Two qubits with XX coupling, and one mode with tilted coupling

With Pauli matrices X, Y, Z and an untruncated oscillator a, in units of a's quantum,
H = 0.25Z₁ + 0.5Z₂ − 0.5X₁X₂ + a†a + (0.8X₂ + 0.4Z₂)(a + a†).
Bound the ground energy E from below, by sums of squares and by constraints on the ground state's moments.

Bounds are rounded outwards (lower ones down, upper ones up). Gaps and percentages come from the printed numbers, unless stated otherwise.

H is real. A Ritz state with up to 10 quanta gives E ≤ −1.56601246, which is S ≈ 0.665 below the uncoupled level at −0.901. Dropping the square A†A with A = 0.8X₂ + 0.4Z₂ + a leaves −0.8 + 0.25Z₁ + 0.5Z₂ − 0.5X₁X₂, so E ≥ −1.7014, a gap of 0.20 S.

Any other squares A†A may be dropped too, if what remains acts on the qubits alone. Letting A combine a, a† and qubit operators of the same symmetry gives −1.5843, closing 86% of that gap. Further terms in A, the best pair first, with the runners-up in brackets:
X₂a and X₂a†: −1.5717, 96% closed (in their place, the pair with Z₁X₂a would reach about −1.5767 and that with Y₁Y₂a −1.5785).
iX₁Y₂a and iX₁Y₂a†: −1.5679, 99% closed (in their place, the pair with X₁Z₂a would reach about −1.5679 and that with Y₁Y₂a −1.5700).

Allowing every A that is linear in the oscillator is the same as minimizing ⟨H⟩ over moments of degree 2 with all ⟨A†A⟩ ≥ 0, and gives −1.5676. An eigenstate also has ⟨[H, O]⟩ = 0, which that optimum violates. Of the most violated cases, these four gain most, with shares from unrounded bounds:
[H, Z₁Z₂a] = −0.4Z₁ − 0.8iZ₁Y₂ − Z₁Z₂a − 1.6i(Z₁Y₂a² + Z₁Y₂a†a) has the mean −0.039. Imposed alone, it closes 23% of what is left.
[H, Z₁a] = −0.8Z₁X₂ − 0.4Z₁Z₂ − Z₁a + iY₁X₂a has the mean 0.017. Imposed alone, it closes 23% of what is left.
[H, iY₁a†a] = 0.8i(Y₁X₂a − Y₁X₂a†) + 0.4i(Y₁Z₂a − Y₁Z₂a†) + 0.5X₁a†a + Z₁X₂a†a has the mean 0.035. Imposed alone, it closes 20% of what is left.
[H, X₁X₂a] = −0.8X₁ + 0.4iX₁Y₂ − X₁X₂a + iX₁Y₂a + 0.5iY₁X₂a + 0.8i(X₁Y₂a² + X₁Y₂a†a) has the mean 0.023. Imposed alone, it closes 19% of what is left.
A ground state has ⟨O†[H, O]⟩ ≥ 0 as well, since O cannot lower its energy. One case limits the fourth moment:
O = a²: ⟨1.6X₂a†²a + 0.8Z₂a†²a + 2a†²a²⟩ ≤ 0.

In the table O runs over the products whose commutator fits the degree, and ⟨Oᵢ†[H, Oⱼ]⟩ is a positive matrix.
constraints | moments | lower bound | gap/S | time
degree 2: squares | 51 | −1.5676 | 0.0024 | 20 ms
and [H, O] | 51 | −1.56612 | 1.6e-4 | 20 ms
and O†[H, O] | 51 | −1.566023 | 1.6e-5 | 70 ms
degree 4: squares alone | 125 | −1.5676 | 0.0024 | 70 ms
and O†[H, O] for O = a² | 125 | −1.56612 | 1.6e-4 | 50 ms
and [H, O] | 125 | −1.566024 | 1.7e-5 | 70 ms
and O†[H, O] | 125 | −1.56601274* | 4.2e-7 | 0.3 s
*Proved, but the solver was too inaccurate to tell whether these constraints give more.
Squares of degree 4 alone gain nothing, as their quartic terms cannot cancel. The solver's residuals are bounded with the ground state's ‖aᵏψ‖ ≤ 1.2ᵏ, which follows from taking those powers for O. Maximizing ⟨H⟩ under the last row's constraints gives E ≤ −1.5660122 with no trial state.

With ⟨H⟩ held below the Ritz bound, the sixth row encloses these moments of the equal mixture of ground states:
moment | first row's optimum (uncertified) | proved
⟨Z₁⟩ | −0.596 | [−0.5870, −0.5866]
⟨Z₂⟩ | −0.583 | [−0.5854, −0.5851]
⟨X₁X₂⟩ | 0.692 | [0.6945, 0.6947]
⟨X₂a⟩ | −0.721 | [−0.7186, −0.7183]
⟨Z₂a⟩ | −0.466 | [−0.4685, −0.4681]
⟨a²⟩ | 0.763 | [0.7619, 0.7623]
⟨a†a⟩ | 0.744 | [0.7445, 0.7451]